The 2sσ level of NeF¹⁸⁺ at R = 0.5 bohr

An electron in ℝ³ has H = −½Δ − 10/r_A − 9/r_B in atomic units, with A and B fixed 0.5 apart. In ξ = (r_A+r_B)/0.5 and η = (r_B−r_A)/0.5, 2sσ has axial angular momentum m = 0, one node in ξ and no node in η. We enclose the 2sσ eigenvalue E.

Bounds are rounded outwards (lower ones down, upper ones up). Gaps and percentages come from the printed numbers, unless stated otherwise.

At R = 0 the level is the 2s state of charge 19, at −361/8. At large R, 2sσ becomes A's n = 2 parabolic state with n₁ = 1, n₂ = 0, at −25/2.

With E = −8p², 2r_Ar_B(H−E) splits into
X = −∂(ξ²−1)∂ + p²(ξ²−1) − 9.5ξ on ξ > 1 and Y = −∂(1−η²)∂ + p²(1−η²) − 0.5η on |η| < 1.
Let α be X's second eigenvalue, and β Y's lowest. Both grow with p, and they cancel at the p of 2sσ. So any p and λ with α ≥ λ ≥ −β prove E ≥ −8p², and the reverse inequalities prove the reverse.

For a lower bound take p = 1.76 and λ = −1.78, and put ν = 9.5/2p = 475/176 and x = 3.52(ξ−1). Expand in Laguerre functions, f = e^(−x/2) Σ cₖLₖ(x). X is the diagonal 7.04(k+1/2) − ν(ν−1) − 9.5, plus D†D with D = x d/dx + x/2 − 299/176. D†D is a sum of squares that link neighbouring k. Dropping the squares that reach k ≥ 3 can only lower X + 1.78. It leaves a diagonal tail ≥ 12.3 and this form, exact in the proof and rounded here:
−8.785c₀² − 1.745c₁² + 5.295c₂² + (1.699c₀ + c₁)² + (0.6989c₁ + 2c₂)².
Gaussian elimination, here and below on the exact form, gives the pivots −5.90 (c₀), 0.233 (c₁), 0.899 (c₂). Each negative one counts an eigenvalue under λ, and with one negative pivot, α ≥ −1.78.

On series Σ (2l+1)uₗPₗ(η) of Legendre polynomials, Y − 1.78 has the form Σ [(2l+1)(l²+l−2.28)uₗ² + 0.5(l+1)(uₗ−uₗ₊₁)² + 3.0976(l+1)(l+2)(uₗ−uₗ₊₂)²/(2l+3)]. Dropping the squares that reach l ≥ 4 leaves a tail ≥ 17.72 and this symmetric 4×4 band matrix:
l | diagonal | to l+1 | to l+2 | pivot
0 | 0.2851 | −0.5 | −2.065 | 0.285
1 | 4.377 | −1 | −3.717 | 3.50
2 | 23.17 | −1.5 | – | 2.10
3 | 73.26 | – | – | 49.8
With no negative pivot, β ≥ 1.78 and E ≥ −8(1.76)² ≥ −24.79.

For an upper bound keep every square, but set the coefficients with k ≥ 3 or l ≥ 4 to zero, which can only raise α and β. At p = 1.75, λ = −1.85 and ν = 19/7, X + 1.85 gives
−8.803c₀² − 1.803c₁² + 5.197c₂² + (1.714c₀ + c₁)² + (0.7143c₁ + 2c₂)² + (−0.2857c₂)²,
with pivots −5.86 (c₀), 0.208 (c₁), −0.520 (c₂), so α < −1.85. Y − 1.85 gives Σ [(2l+1)(l²+l−2.35)uₗ² + 0.5(l+1)(uₗ−uₗ₊₁)² + 3.0625(l+1)(l+2)(uₗ−uₗ₊₂)²/(2l+3)], which is about −0.058 at (u₀, u₁, u₂, u₃) = (9, 1, 1, 0). So β < 1.85 and E < −24.50.

Keeping N Laguerre and L Legendre terms, and tuning p, gives these bounds on E. The spreads are the distances between the two bounds on α, and on β, at the true p.
N | L | α spread | β spread | lower | upper | gap/(−E) | time
0 | 0 | – | – | −36.2 | none | – | 5 ms
3 | 2 | 0.002 | 2 | −30.3 | −24.2 | 25% | 6 ms
3 | 4 | 0.002 | 0.04 | −24.702 | −24.612 | 0.37% | 6 ms
3 | 6 | 0.002 | 5×10⁻⁵ | −24.6195 | −24.6151 | 0.018% | 6 ms
4 | 6 | 6×10⁻⁵ | 5×10⁻⁵ | −24.61705 | −24.61680 | 0.0010% | 6 ms
5 | 8 | 3×10⁻⁶ | 2×10⁻⁸ | −24.6168607 | −24.6168531 | 3.1×10⁻⁵% | 6 ms
6 | 8 | 3×10⁻⁷ | 2×10⁻⁸ | −24.61685657 | −24.61685591 | 2.7×10⁻⁶% | 6 ms
The first row, with no squares, solves 6p + 4.75/p − 22.5625/p² = 10. With long cuts but one whole group of squares omitted, the bound is −30.2 without p²(1−η²) (23% too low), −28.4 without D†D (15% too low) and −25.60 without 0.5(1−η) (4.0% too low).

Uncertified, the eigenfunctions of X and Y for 2sσ have ⟨ξ⟩ = 1.830, ⟨ξ²⟩ = 3.928, ⟨η⟩ = 0.307 and ⟨η²⟩ = 0.453. So ⟨1/r_A⟩ = 4(1.830 + 0.307)/(3.928 − 0.453) = 2.46, ⟨1/r_B⟩ = 4(1.830 − 0.307)/(3.928 − 0.453) = 1.75. Their unrounded values give ⟨−½Δ⟩ = 15.8 and, by the virial theorem, dE/dR = 18.

Changing the number of η nodes from 0, cuts that reach a gap of 0.01% before rounding give:
level | ξ, η nodes | p | N | L | E
2sσ | 1, 0 | 1.8 | 4 | 5 | [−24.619, −24.616]
3pσ | 1, 1 | 1.6 | 3 | 6 | [−21.376, −21.374]
4dσ | 1, 2 | 1.3 | 4 | 6 | [−13.818, −13.816]
5fσ | 1, 3 | 0.98 | 5 | 6 | [−7.7553, −7.7549]
6gσ | 1, 4 | 0.80 | 6 | 7 | [−5.1304, −5.1303]